Casimir inequalities for a spin-(1, ½, ½, ½) Heisenberg strip with four sites, one triangle and one pendant spin per cell

Each cell n ∈ ℤ has spins aₙ, bₙ, cₙ and dₙ of lengths 1, ½, ½ and ½ (ħ = 1), and

H = Σₙ [2 (aₙ·bₙ + bₙ·cₙ) + aₙ·dₙ + dₙ·aₙ₊₁ + dₙ·dₙ₊₁].

Bound the ground-state energy per cell, e, in exact rationals by adding angular momenta.

Bounds and percentage ranges are rounded outwards (lower ends down, upper ends up), but a fraction's decimal after ≈ is rounded to the nearest. The gap and percentages come from the printed bounds.

Averaged over n, let x = ⟨aₙ·bₙ⟩, y = ⟨aₙ·dₙ + dₙ·aₙ₊₁⟩/2, z = ⟨bₙ·cₙ⟩ and u = ⟨dₙ·dₙ₊₁⟩, so that e = 2x + 2y + 2z + u. A block here is two groups of spins, with one coupling inside each and one between them. The pairs in a group of total length A add up to [A(A + 1) − Σs(s + 1)]/2, and groups of lengths A ≥ B have a scalar product in [−B(A + 1), AB]. A block's lowest level, averaged over its images under the lattice's symmetries, is a linear inequality on the means, and a linear program combines these.

Single bonds give x ≥ −1, y ≥ −1, z ≥ −3/4 and u ≥ −3/4, so e ≥ −2 − 2 − 3/2 − 3/4 = −25/4 = −6.25.

Blocks of three spins:
- b₁·(a₁ + c₁) ≥ −½×(3/2 + 1), so x + z ≥ −5/4 (the last optimum had −7/4).
- d₁·(a₁ + a₂) ≥ −½×(2 + 1), so y ≥ −3/4 (was −1).
- With d₁ + d₂ of length 0 or 1, a₂·(d₁ + d₂) + 2 d₁·d₂ is at least 0 − 3/2 = −3/2 or −2 + 1/2 = −3/2, so y + u ≥ −3/4 (was −7/4).
Then e = 2(x + z) + y + (y + u) ≥ −5/2 − 3/4 − 3/4 = −4. An optimal point is x = −1, y = −3/4, z = −1/4, u = 0. Such blocks of four, five or six gain nothing in x, y, z and u alone.

Bring in the uncoupled p = ⟨aₙ·aₙ₊₁⟩ and q = ⟨aₙ·dₙ₊₁ + dₙ·aₙ₊₂⟩/2, which must cancel in the end:
- With d₁ + a₂ + a₃ of length ½, 3/2 or 5/2, 5 d₂·(d₁ + a₂ + a₃) + d₁·a₂ + d₁·a₃ + a₂·a₃ is at least −15/4 − 2 = −23/4, −25/4 − 1/2 = −27/4 or −35/4 + 2 = −27/4, so 11y + 5u + p + q ≥ −27/4.
- With d₁ + a₂ of length ½ or 3/2, −3 a₃·(d₁ + a₂) + 2 d₁·a₂ is at least −3/2 − 2 = −7/2 or −9/2 + 1 = −7/2, so 2y − 3p − 3q ≥ −7/2.
Then e = 2(x + z) + (1/4)(y + u) + (3/20)(11y + 5u + p + q) + (1/20)(2y − 3p − 3q) ≥ −5/2 − 3/16 − 81/80 − 7/40 = −31/8 = −3.875. An optimal point is x = −1, y = −5/8, z = −1/4, u = −1/8, p = 3/4, q = 0.

All two-group blocks of up to six among nine consecutive spins (ordered a₁, b₁, c₁, d₁, a₂, …), with 23 unknowns, give e ≥ −3.8381 from 10 inequalities, a separate certificate that is not printed. The uncoupled p and q were picked with hindsight, by trying subsets of the means in this program's certificate.

From above, take products of blocks in which two groups at full length are coupled to their least total spin. The projection theorem gives the moments, and a bond between blocks has their product. Periods of 1 and 2 cells were searched.
- Single spins, repeated every cell: point a₁, c₁ up and b₁, d₁ down. Then x = −1/2, y = −1/2, z = −1/4 and u = 1/4, so e ≤ −9/4 = −2.25.
- Pairs, repeated every two cells: couple a₁ with b₁ to total spin ½, pointing up, so that ⟨a₁·b₁⟩ = −1, ⟨aᶻ₁⟩ = 2/3 and ⟨bᶻ₁⟩ = −1/6; likewise a₂ with d₁, pointing up; couple b₂ with c₂ to a singlet, so that ⟨b₂·c₂⟩ = −3/4; point c₁ up and d₂ down. Then x = (−1 + 0)/2 = −1/2, y = (−1 − 2×1/3 − 1/9)/4 = −4/9, z = (−1/12 − 3/4)/2 = −5/12 and u = 1/12, so e ≤ −95/36 ≈ −2.6389.
- Up to five spins, repeated every cell: couple a₁ + c₁ (spin 3/2) with b₁ + d₁ (spin 1) to total spin ½, pointing up, so that, for example, ⟨a₁·b₁⟩ = −5/6, ⟨b₁·c₁⟩ = −5/12, ⟨aᶻ₁⟩ = 5/9, ⟨cᶻ₁⟩ = 5/18 and ⟨bᶻ₁⟩ = −1/6. Then x = −5/6, y = (−5/54 − 5/6)/2 = −25/54, z = −5/12 and u = 1/36, so e ≤ −367/108 ≈ −3.3981.

Numerically, locally translation-invariant density matrices on 10 spins certify e ≥ −3.6473 (0.8 s for the best cluster tried), and a matrix-product state of bond dimension 32 certifies e ≤ −3.6418 (0.7 s). The gap between the rational bounds −3.8381 (from all two-group blocks) and −367/108 is 0.440, about 12% of |e| ≈ 3.6418. By the numerical bounds, the rational lower bound's own error is 43 to 45% of that gap.

The matrix-product state has x = −0.7538, y = −0.6581, z = −0.4728, u = 0.1274, p = 0.5711 and q = −0.1584 (uncertified). Its excess over −31/8 is the sum of each inequality's slack times its multiplier:

inequality | slack | multiplier | product
x + z ≥ −5/4 | 0.0234 | 2 | 0.0468
y + u ≥ −3/4 | 0.2193 | 1/4 | 0.0548
11y + 5u + p + q ≥ −27/4 | 0.5606 | 3/20 | 0.0841
2y − 3p − 3q ≥ −7/2 | 0.9457 | 1/20 | 0.0473

These products, from the rounded means, add up to 0.2330.